A few dressed operators in place of all of T1 and T2: 8 electrons in 6 orbitals of diaminocarbene with its C–N3 bond stretched to 1.50 Å

Diaminocarbene (CH₄N₂, SMILES N[C]N, with its heavy atoms numbered from the left), with its C–N3 bond stretched from 1.33 to 1.50 Å. Bond lengths in Å: N1–C 1.33. We keep 8 electrons in 6 localized RHF/6-31G orbitals, and freeze the other 16. Filled in the mean field: 1 = σ(C–N3), 2 = π(N1–C), 3 = p(N3), 4 = sp(C). Empty: 5 = π*(N1–C), 6 = σ*(C–N3).

H = Σ h_pq E_pq + ½ Σ (pq|rs)(E_pq E_rs − δ_qr E_ps), where E_pq = a_p†a_q + b_p†b_q, and a and b annihilate up and down electrons. Our bounds are for this finite model, defined by these rounded integrals, with h_pq = h_qp, (pq|rs) = (qp|rs) = (rs|pq) and all others zero. Repulsion integrals under 8 were replaced by their mean field. All energies are in millihartree.
h11 = −3948, h22 = −2746, h33 = −3095, h44 = −3084, h55 = −2943, h66 = −3061, h14 = −153, h16 = −10, h23 = −105, h25 = 234, h35 = 30, h46 = −117
(11|11) = 726, (11|22) = 294, (11|33) = 543, (11|44) = 405, (11|55) = 451, (11|66) = 651, (22|22) = 586, (22|33) = 233, (22|44) = 321, (22|55) = 405, (22|66) = 321, (33|33) = 598, (33|44) = 291, (33|55) = 347, (33|66) = 490, (44|44) = 657, (44|55) = 507, (44|66) = 474, (55|55) = 541, (55|66) = 498, (66|66) = 654
(13|13) = 56, (14|14) = 16, (15|15) = 18, (16|16) = 165, (24|24) = 9, (25|25) = 81, (35|35) = 52, (36|36) = 23, (45|45) = 67, (46|46) = 40, (56|56) = 33
(11|14) = 16, (11|16) = −62, (11|23) = 9, (11|25) = −62, (11|35) = 29, (11|46) = 52, (22|16) = 50, (22|23) = −8, (22|25) = 96, (22|35) = −43, (22|46) = −16, (33|16) = −119, (33|25) = −40, (33|35) = 91, (33|46) = 37, (44|14) = 14, (44|16) = 103, (44|23) = 23, (44|25) = −80, (44|35) = −63, (44|46) = −14, (55|14) = 14, (55|16) = 83, (55|23) = 18, (55|25) = −54, (55|35) = −53, (66|14) = 14, (66|23) = 13, (66|25) = −71, (66|46) = 33
(12|56) = −8, (13|36) = −25, (13|45) = −17, (13|56) = −26, (14|16) = 15, (14|46) = 21, (15|36) = −12, (15|45) = 17, (15|56) = 18, (16|23) = 14, (16|25) = −19, (16|35) = −71, (16|46) = −9, (23|25) = −15, (23|35) = −10, (24|45) = −23, (25|35) = 8, (26|56) = −10, (34|45) = −17, (45|56) = 21

Can we bound the energy E of the lowest singlet to within 0.15 with a few well-chosen sums of cubic operators? The variational 2-RDM (two-electron reduced density matrix) lower bound, or bootstrap, is a semidefinite program. Its unknowns are the one- and two-body moments (expectation values), and it minimizes ⟨H⟩ under conditions that the true state meets. The moments that it finds, the minimizer, need not be those of any state. They can be taken real, and averaged over spin rotations and the changes of orbitals' signs that leave H unchanged. We start with the sum rules ⟨N⟩ = 8, ⟨E_pq N⟩ = 8⟨E_pq⟩ and ⟨S²⟩ = 0, and with ⟨O†O⟩ ≥ 0 for every O that removes two electrons (the P condition), adds two (Q) or moves one (G). The three-index conditions T1 and T2 are large, so we impose them only on a few chosen operators, such as eigenvectors of their matrices at the current minimizer. Each can give a separate inequality, or a row of a small matrix, which covers their combinations too. At each step we try further conditions, shortlist them by their results, and from that list keep the cheapest that meets the target, or else the cheapest that gains at least two thirds as much as the best.

For orbital 1, say, α1 = a1†a1, β1 = b1†b1, α1′ = 1 − α1, n1 = E11, m1 = 2 − n1, S1 is its spin, and z1 and d1 project on zero and double occupation. A configuration lists the number of electrons in each orbital. The upper bound comes from a trial state, here the lowest singlet eigenvector, at −15034.817. Its main configurations, with their weights rounded down, are 222200 96.6%, 222020 0.82%, 121211 0.70%, 022202 0.65%, 202220 0.47%, 221210 0.22%. Numbers are computed in floating point unless they are called proved. Proved bounds are rounded outwards. Unproved energies and gains can be off by 1 in their last digit, as we round them so that they add up. Working uses the printed numbers, an expectation value given without working uses the unrounded moments, and a 0 may be a small number rounded.

Step 1. P, Q and G give −15036.648, which leaves a gap of 1.831. We show a few of the moments, rounded, in units of 10⁻⁴. We mostly pick ones that differ a lot from the trial state's, or that a test below depends on.
moment | meaning | trial state | minimizer
m1m4 | holes in σ(C–N3) times holes in sp(C) | 8 | 83
m1n6 | holes in σ(C–N3) times electrons in σ*(C–N3) | 354 | 406
m4n6 | holes in sp(C) times electrons in σ*(C–N3) | 42 | 121
n5n6 | electrons in π*(N1–C) times electrons in σ*(C–N3) | 88 | 179
E41² | a pair from σ(C–N3) to sp(C) | 56 | 91
E61² | a pair from σ(C–N3) to σ*(C–N3) | −1609 | −1716
E64² | a pair from sp(C) to σ*(C–N3) | −520 | −819
Against the trial state, the minimizer changes the terms of H that move no electrons by +3.06. Among the others, it saves most on moving a pair from σ(C–N3) to σ*(C–N3) (−1.77), then a pair from sp(C) to σ*(C–N3) (−1.20), then a pair from p(N3) to π*(N1–C) (−0.59).
With K = n5 + n6 electrons excited, ⟨K(K − 1)⟩/⟨K⟩ would be 1 for double excitations alone. It is 1.00 in the trial state and 1.29 in the minimizer, whose excitations come in larger bunches.

Erdahl's T1 condition is ⟨O†O + OO†⟩ ≥ 0 for any sum O of products of three annihilators. The three-body terms cancel. T2 is like T1, but for products of a creator followed by two annihilators.
We count one eigenvector for each spin multiplet, and mark the quartets with a star. T1's lowest eigenvalues are −24, −15, −13, −8.5, −6.5, −5.1, −1.9. T2's lowest eigenvalues are −34, −31, −31, −28, −27, −26*, −25. The lowest eigenvector of T2 begins 0.29 b1†b6b1 + 0.25 a1†b6a1 − 0.25 a4†b6a4 + 0.23 a3†a5b4 + 0.21 b3†b5b4. These terms carry 31% of its weight, and on their own give ⟨O†O + OO†⟩ = 860, so the small terms are what makes it negative.

To find the numbered tests, we scan thousands of simple three-index inequalities at the minimizer, and pick a few that it breaks, favouring short ones with a large estimated gain.

(1) This tests the amplitude for moving a pair from σ(C–N3) to sp(C) with the T1 operators u = a1b1a6 and v = a4b4a6, writing (u,v) for ⟨u†v + vu†⟩.
(u,u) = ⟨α1β1α6 + α1′β1′α6′⟩ = ⟨½ n6 + z1 − ½ m1n6⟩ = ½(260) + 77 − ½(406) = 4
(v,v) = ⟨α4β4α6 + α4′β4′α6′⟩ = ⟨½ n6 + z4 − ½ m4n6⟩ = ½(260) + 97 − ½(121) = 166.5
(u,v) = ⟨a4†b4†b1a1⟩ = ⟨½ E41²⟩ = ½(91) = 45.5
For O = 4u − v, (O,O) = 16(4) + 166.5 − 8(45.5) = −133.5, which is impossible. The trial state gives 143. Mixing in 133.5/276.5 ≈ 48% of the trial state would repair it, so alone it can close at most that much of the gap.

T2′ extends T2 by letting each of its two squares add its own single annihilators, on any of the same orbitals, to O. Three sets in braces give the orbitals for each of O's three factors. Eigenvectors halfway to the trial state are taken at the mean of its moments and the minimizer's. Hastings's perturbative operators are [T, a_p] for empty p and [T†, a_p] for filled p, where T = ½ Σ (pi|qj) E_pi E_qj/(ε_i + ε_j − ε_p − ε_q), over filled i, j and empty p, q, has the double excitations of first-order perturbation theory, and ε is the diagonal of the Fock matrix.
A condition's cost is its number of Lagrange multipliers: one for an equation or inequality, and r(r + 1)/2 for each spin block with r rows, which makes 2034 for P, Q and G. Its gain is the rise in the bound when we add it and solve again.
To search for good orbitals for a type of condition, we estimate the gains of many choices, solve with up to three of the most promising, and list the best. Other candidates may just take the orbitals of a numbered test. In all we solve with 14 conditions, and list 12.
condition | cost | gain
(1) alone | 1 | 0.059
5 lowest T1 eigenvectors as separate inequalities | 5 | 0.436
5 lowest T2 eigenvectors as separate inequalities | 5 | 0.594
10 lowest T2 eigenvectors as separate inequalities | 10 | 0.628
5 lowest T2 eigenvectors halfway to the trial state as one matrix | 11 | 0.868
5 lowest T1 eigenvectors as one matrix | 15 | 0.446
5 lowest T1 eigenvectors halfway to the trial state as one matrix | 15 | 0.616
5 lowest T2 eigenvectors as one matrix | 15 | 0.633
8 lowest T1 eigenvectors as one matrix | 36 | 0.513
T2 on {1,4}†{5}{1,4} | 46 | 0.129
T2′ on the commutators [H, a_p] | 171 | 0.000
T2′ on the perturbative operators | 171 | 0.270
We keep the 5 lowest T2 eigenvectors as separate inequalities, and the gap falls to 1.237.

Step 2.
moment | meaning | trial state | minimizer
d6 | σ*(C–N3) doubly occupied | 81 | 92
n5n6 | electrons in π*(N1–C) times electrons in σ*(C–N3) | 88 | 122
S4·S6 | spin correlation of sp(C) and σ*(C–N3) | −2 | −4
S5·S6 | spin correlation of π*(N1–C) and σ*(C–N3) | −16 | −8
E61² | a pair from σ(C–N3) to σ*(C–N3) | −1609 | −1684

T1's lowest eigenvalues are −11, −8.4, −7.0, −5.9, −4.1, −1.4, −1.4. T2's lowest eigenvalues are −17, −16, −16, −15, −14, −13, −12. The lowest eigenvector of T2 begins 0.28 a6†b6a5 − 0.27 a1†a5b4 − 0.27 a1†b6a3 − 0.26 a6†b6a3 + 0.24 a1†a6b3. These terms carry 35% of its weight, and on their own give ⟨O†O + OO†⟩ = 9.

(2) This tests the spins and occupations of σ(C–N3), p(N3) and σ*(C–N3) with the T2 operators u = b6†a1a6, v = b4†a1a4 and w = b3†a1a3.
(u,u) = ⟨α1α6β6′ + α1′α6′β6⟩ = ⟨½ n6 − d6 + ⅔ S1·S6⟩ = ½(253) − 92 + ⅔(−54) = −1.5, which is already impossible
(v,v) = ⟨α1α4β4′ + α1′α4′β4⟩ = ⟨½ m4 − z4 + ⅔ S1·S4⟩ = ½(194) − 92 + ⅔(0) = 5
(w,w) = ⟨α1α3β3′ + α1′α3′β3⟩ = ⟨½ m3 − z3 + ⅔ S1·S3⟩ = ½(164) − 33 + ⅔(−17) ≈ 38
(u,v) = ⟨−a4†b6†b4a6⟩ = ⟨⅔ S4·S6⟩ = ⅔(−4) ≈ −2.7
(u,w) = ⟨−a3†b6†b3a6⟩ = ⟨⅔ S3·S6⟩ = ⅔(14) ≈ 9.3
(v,w) = ⟨−a3†b4†b3a4⟩ = ⟨⅔ S3·S4⟩ = ⅔(0) = 0
For O = 4u + 2v − w, (O,O) = 16(−1.5) + 4(5) + 38 + 16(−2.7) − 8(9.3) − 4(0) ≈ −84, which is impossible. The trial state gives 19.8.

condition | cost | gain
lowest T1 eigenvector | 1 | 0.024
5 lowest T1 eigenvectors as separate inequalities | 5 | 0.082
5 lowest T2 eigenvectors as separate inequalities | 5 | 0.262
(2) with any coefficients | 6 | 0.042
5 lowest T1 eigenvectors as one matrix | 15 | 0.109
5 lowest T1 eigenvectors halfway to the trial state as one matrix | 15 | 0.106
5 lowest T2 eigenvectors as one matrix | 15 | 0.290
T1 on {6}{1,4}{1,6} | 16 | 0.010
10 lowest T2 eigenvectors as one matrix | 46 | 0.364
5 lowest T2 eigenvectors in one matrix with those kept | 55 | 0.338
We keep the 5 lowest T2 eigenvectors as separate inequalities, and the gap falls to 0.975.

Step 3. The unit is now 10⁻⁵.
moment | meaning | trial state | minimizer
m1m4 | holes in σ(C–N3) times holes in sp(C) | 79 | 328
m1n6 | holes in σ(C–N3) times electrons in σ*(C–N3) | 3544 | 3754
n5n6 | electrons in π*(N1–C) times electrons in σ*(C–N3) | 883 | 1247
E61² | a pair from σ(C–N3) to σ*(C–N3) | −16090 | −16547
E51E63 | electrons from σ(C–N3) to π*(N1–C) and from p(N3) to σ*(C–N3) | −4696 | −4319

T1's lowest eigenvalues are −55, −46, −43, −35, −15, −12, −6.9. T2's lowest eigenvalues are −141, −122, −120, −100, −98, −94, −79. The lowest eigenvector of T2 begins 0.49 a1†a5b4 + 0.37 b1†b5b4 − 0.35 a1†a5b1 + 0.27 a4†a5b1 − 0.21 a5†b5a5. These terms carry 62% of its weight, and on their own give ⟨O†O + OO†⟩ = 160.

(3) This tests the amplitude for moving a pair from σ(C–N3) to sp(C) with the T2 operators u = b4†a1a4, v = b4†a1a6 and w = b1†a4a6.
(u,u) = ⟨α1α4β4′ + α1′α4′β4⟩ = ⟨½ m4 − z4 + ⅔ S1·S4⟩ = −5, which is already impossible
(v,v) = ⟨α1β4′α6 + α1′β4α6′⟩ = ⟨½ m1 − ¼ m1m4 − ¼ m1n6 + ¼ m4n6 + ⅓ S1·S4 + ⅓ S1·S6 + ⅓ S4·S6⟩ = 62
(w,w) = ⟨β1′α4α6 + β1α4′α6′⟩ = ⟨½ m4 − ¼ m1m4 + ¼ m1n6 − ¼ m4n6 + ⅓ S1·S4 + ⅓ S1·S6 + ⅓ S4·S6⟩ = 1471
(u,v) = ⟨−a6†a4α1′ + a6†a4β4′⟩ = ⟨½ E64m4 − ⅙ E64m1 − ⅙ E61E14⟩ = −38
(u,w) = ⟨a6†b4†b1a1⟩ = ⟨½ E41E61⟩ = 68
(v,w) = ⟨−a4†b4†b1a1⟩ = ⟨−½ E41²⟩ = −312
For O = 8u + 6v + w, (O,O) = 64(−5) + 36(62) + 1471 + 96(−38) + 16(68) + 12(−312) = −2921, which is impossible. The trial state gives 764.

We solve with 11 conditions, and list 10.
condition | cost | gain
5 lowest T1 eigenvectors as separate inequalities | 5 | 0.045
5 lowest T2 eigenvectors as separate inequalities | 5 | 0.118
(3) with any coefficients | 6 | 0.014
8 lowest T1 eigenvectors as separate inequalities | 8 | 0.045
T2 on {4}†{1}{4,6} | 13 | 0.009
5 lowest T1 eigenvectors as one matrix | 15 | 0.061
5 lowest T1 eigenvectors halfway to the trial state as one matrix | 15 | 0.062
5 lowest T2 eigenvectors as one matrix | 15 | 0.131
5 lowest T2 eigenvectors halfway to the trial state as one matrix | 15 | 0.122
5 lowest T2 eigenvectors in one matrix with those kept | 120 | 0.251
We keep the 5 lowest T2 eigenvectors in one matrix with those kept, and the gap falls to 0.724.

Step 4.
moment | meaning | trial state | minimizer
n5 | electrons in π*(N1–C) | 4175 | 4328
z2 | π(N1–C) empty | 483 | 500
n5n6 | electrons in π*(N1–C) times electrons in σ*(C–N3) | 883 | 1047
S2·S5 | spin correlation of π(N1–C) and π*(N1–C) | −36 | −39
E61² | a pair from σ(C–N3) to σ*(C–N3) | −16090 | −16528
Against the trial state, the minimizer changes the terms of H that move no electrons by +1.49. Among the others, it saves most on moving a pair from σ(C–N3) to σ*(C–N3) (−0.72), then two electrons from σ(C–N3) and p(N3) to π*(N1–C) and σ*(C–N3) (−0.36).

T1's lowest eigenvalues are −41, −26, −16, −11, −10. T2's lowest eigenvalues are −75, −64, −63, −58, −58, −53, −51. The lowest eigenvector of T2 begins 0.42 a4†b4a1 + 0.30 a4†b5a3 + 0.29 b4†b6b1 − 0.24 a5†b6a3 − 0.24 b1†b6b4. These terms carry 47% of its weight, and on their own give ⟨O†O + OO†⟩ = 297.

(4) This tests the amplitude for moving an electron from π(N1–C) to p(N3) with the T2 operators u = b2†a2a5, v = b3†a2a5 and w = b5†a2a5.
(u,u) = ⟨α2β2′α5 + α2′β2α5′⟩ = ⟨½ m2 − z2 + ⅔ S2·S5⟩ = −1, which is already impossible
(v,v) = ⟨α2β3′α5 + α2′β3α5′⟩ = ⟨½ m2 − ¼ m2m3 − ¼ m2n5 + ¼ m3n5 + ⅓ S2·S3 + ⅓ S2·S5 + ⅓ S3·S5⟩ = 300
(w,w) = ⟨α2α5β5′ + α2′α5′β5⟩ = ⟨½ n5 − d5 + ⅔ S2·S5⟩ = 502
(u,v) = ⟨b3†b2α2′ − b3†b2α5⟩ = ⟨½ E32m2 − ⅓ E32n5 − ⅙ E52E35⟩ = 21
(u,w) = ⟨b5†b2α2′ − b5†b2α5⟩ = ⟨−½ E52n5 + ½ E52m2⟩ = −1
(v,w) = ⟨b5†b3α2′ − b5†b3α5⟩ = ⟨−½ E53n5 + ⅓ E53m2 − ⅙ E52E23⟩ = −271
For O = 17u − 2v − w, (O,O) = 289(−1) + 4(300) + 502 − 68(21) − 34(−1) + 4(−271) = −1065, which is impossible. The trial state gives 86.

condition | cost | gain
lowest T1 eigenvector | 1 | 0.040
(4) alone | 1 | 0.008
5 lowest T1 eigenvectors as separate inequalities | 5 | 0.040
5 lowest T2 eigenvectors as separate inequalities | 5 | 0.105
5 lowest T1 eigenvectors as one matrix | 15 | 0.044
5 lowest T2 eigenvectors as one matrix | 15 | 0.119
5 lowest T2 eigenvectors halfway to the trial state as one matrix | 15 | 0.141
5 lowest T2 eigenvectors in one matrix with those kept | 210 | 0.169
We keep the 5 lowest T2 eigenvectors halfway to the trial state as one matrix, and the gap falls to 0.583.

Step 5. The unit is now 10⁻⁴.
moment | meaning | trial state | minimizer
z2 | π(N1–C) empty | 48 | 50
m1n5 | holes in σ(C–N3) times electrons in π*(N1–C) | 89 | 105
n5n6 | electrons in π*(N1–C) times electrons in σ*(C–N3) | 88 | 107
E61² | a pair from σ(C–N3) to σ*(C–N3) | −1609 | −1648
E51E63 | electrons from σ(C–N3) to π*(N1–C) and from p(N3) to σ*(C–N3) | −470 | −450

T1's lowest eigenvalues are −3.8, −3.5, −0.9, −0.1. T2's lowest eigenvalues are −6.1, −5.1, −4.6, −4.4, −4.3, −3.8, −3.7. The lowest eigenvector of T2 begins 0.34 a1†b6a1 − 0.30 a1†a6b1 − 0.29 a1†b5a3 − 0.28 b3†b5b1 + 0.28 a6†b5a5. These terms carry 45% of its weight, and on their own give ⟨O†O + OO†⟩ = 1171.

(5) This tests the amplitude for moving an electron from π(N1–C) to p(N3) with the T2 operators u = b2†a2a5, v = b2†a2a3 and w = b3†a2a5.
(u,u) = ⟨α2β2′α5 + α2′β2α5′⟩ = ⟨½ m2 − z2 + ⅔ S2·S5⟩ = 0
(v,v) = ⟨α2β2′α3 + α2′β2α3′⟩ = ⟨½ m2 − z2 + ⅔ S2·S3⟩ = 2
(w,w) = ⟨α2β3′α5 + α2′β3α5′⟩ = ⟨½ m2 − ¼ m2m3 − ¼ m2n5 + ¼ m3n5 + ⅓ S2·S3 + ⅓ S2·S5 + ⅓ S3·S5⟩ = 27
(u,v) = ⟨−a5†a3α2′ + a5†a3β2′⟩ = ⟨⅙ E53m2 − ⅓ E52E23⟩ = 0
(u,w) = ⟨b3†b2α2′ − b3†b2α5⟩ = ⟨½ E32m2 − ⅓ E32n5 − ⅙ E52E35⟩ = 2
(v,w) = ⟨−a5†b2†b3a3⟩ = ⟨−½ E23E53⟩ = 6
For O = 19u + 3v − 2w, (O,O) = 361(0) + 9(2) + 4(27) + 114(0) − 76(2) − 12(6) = −98, which is impossible. The trial state gives 17.9. So alone it can close at most 98/115.9 ≈ 85% of the gap.

We solve with 10 conditions, and list 9.
condition | cost | gain
(5) alone | 1 | 0.006
2 lowest T1 eigenvectors halfway to the trial state as one matrix | 3 | 0.032
4 lowest T1 eigenvectors as separate inequalities | 4 | 0.029
5 lowest T2 eigenvectors as separate inequalities | 5 | 0.046
4 lowest T1 eigenvectors as one matrix | 10 | 0.030
5 lowest T2 eigenvectors as one matrix | 15 | 0.057
10 lowest T2 eigenvectors as one matrix | 46 | 0.075
T2 on {2,5}†{2}{1,5,6} | 99 | 0.011
5 lowest T2 eigenvectors in one matrix with those kept | 325 | 0.133
We keep the 5 lowest T2 eigenvectors in one matrix with those kept, and the gap falls to 0.450.

Step 6.
moment | meaning | trial state | minimizer
m3 | holes in p(N3) | 151 | 173
z2 | π(N1–C) empty | 48 | 49
S3·S5 | spin correlation of p(N3) and π*(N1–C) | −68 | −82
E61 | an electron from σ(C–N3) to σ*(C–N3) | −41 | −93
E61E53 | electrons from σ(C–N3) to σ*(C–N3) and from p(N3) to π*(N1–C) | 1598 | 1680

T1's lowest eigenvalues are −1.4, −1.3, −0.4. T2's lowest eigenvalues are −3.1, −3.1, −2.7, −2.7, −2.5, −2.5*, −2.5*.

(6) This tests the amplitude for moving an electron from π(N1–C) to p(N3) with the T2 operators u = b2†a2a5, v = b3†a2a5 and w = b3†a2a3.
(u,u) = ⟨α2β2′α5 + α2′β2α5′⟩ = ⟨½ m2 − z2 + ⅔ S2·S5⟩ = 0
(v,v) = ⟨α2β3′α5 + α2′β3α5′⟩ = ⟨½ m2 − ¼ m2m3 − ¼ m2n5 + ¼ m3n5 + ⅓ S2·S3 + ⅓ S2·S5 + ⅓ S3·S5⟩ = 28
(w,w) = ⟨α2α3β3′ + α2′α3′β3⟩ = ⟨½ m3 − z3 + ⅔ S2·S3⟩ = 57
(u,v) = ⟨b3†b2α2′ − b3†b2α5⟩ = ⟨½ E32m2 − ⅓ E32n5 − ⅙ E52E35⟩ = 2
(u,w) = ⟨−a5†b3†b2a3⟩ = ⟨⅙ E52m3 − ⅓ E53E32⟩ = 0
(v,w) = ⟨−a5†a3α2′ + a5†a3β3′⟩ = ⟨½ E53m3 − ⅙ E53m2 − ⅙ E52E23⟩ = 30
For O = 18u − 2v + w, (O,O) = 324(0) + 4(28) + 57 − 72(2) + 36(0) − 4(30) = −95, which is impossible. The trial state gives 11.2.

condition | cost | gain
lowest T1 eigenvector | 1 | 0.003
3 lowest T1 eigenvectors as separate inequalities | 3 | 0.004
2 lowest T1 eigenvectors halfway to the trial state as one matrix | 3 | 0.006
5 lowest T2 eigenvectors as separate inequalities | 5 | 0.039
3 lowest T1 eigenvectors as one matrix | 6 | 0.005
(6) with any coefficients | 6 | 0.006
5 lowest T2 eigenvectors halfway to the trial state as one matrix | 11 | 0.059
5 lowest T2 eigenvectors as one matrix | 15 | 0.039
5 lowest T2 eigenvectors in one matrix with those kept | 465 | 0.064
We keep the 5 lowest T2 eigenvectors halfway to the trial state as one matrix, and the gap falls to 0.391.

We stop here, at our limit of six steps.

These six additions cost 481, and fall short of the target. Leaving out each addition in turn would lose 0.000, 0.000, 0.000, 0.000, 0.180 and 0.059. For comparison, P, Q and G would leave 1.075 with all of T1 at a cost of 2695, or 0.041 with all of T2′ at a cost of 30201.

For the conditions that we kept, the Lagrange multipliers write H as a constant plus terms with nonnegative expectation values (a sum-of-squares certificate, too long to print). Rounding them and the trial state, checking in exact arithmetic and rounding the result outwards proves −15035.209 ≤ E ≤ −15034.816.
Evaluating the certificate in the trial state shows where the remaining gap is, rounded so as to add up: 0.018 in P, 0.046 in Q, 0.196 in G, 0.115 in step 5's addition and 0.016 in step 6's addition. The other conditions have under 0.001 each.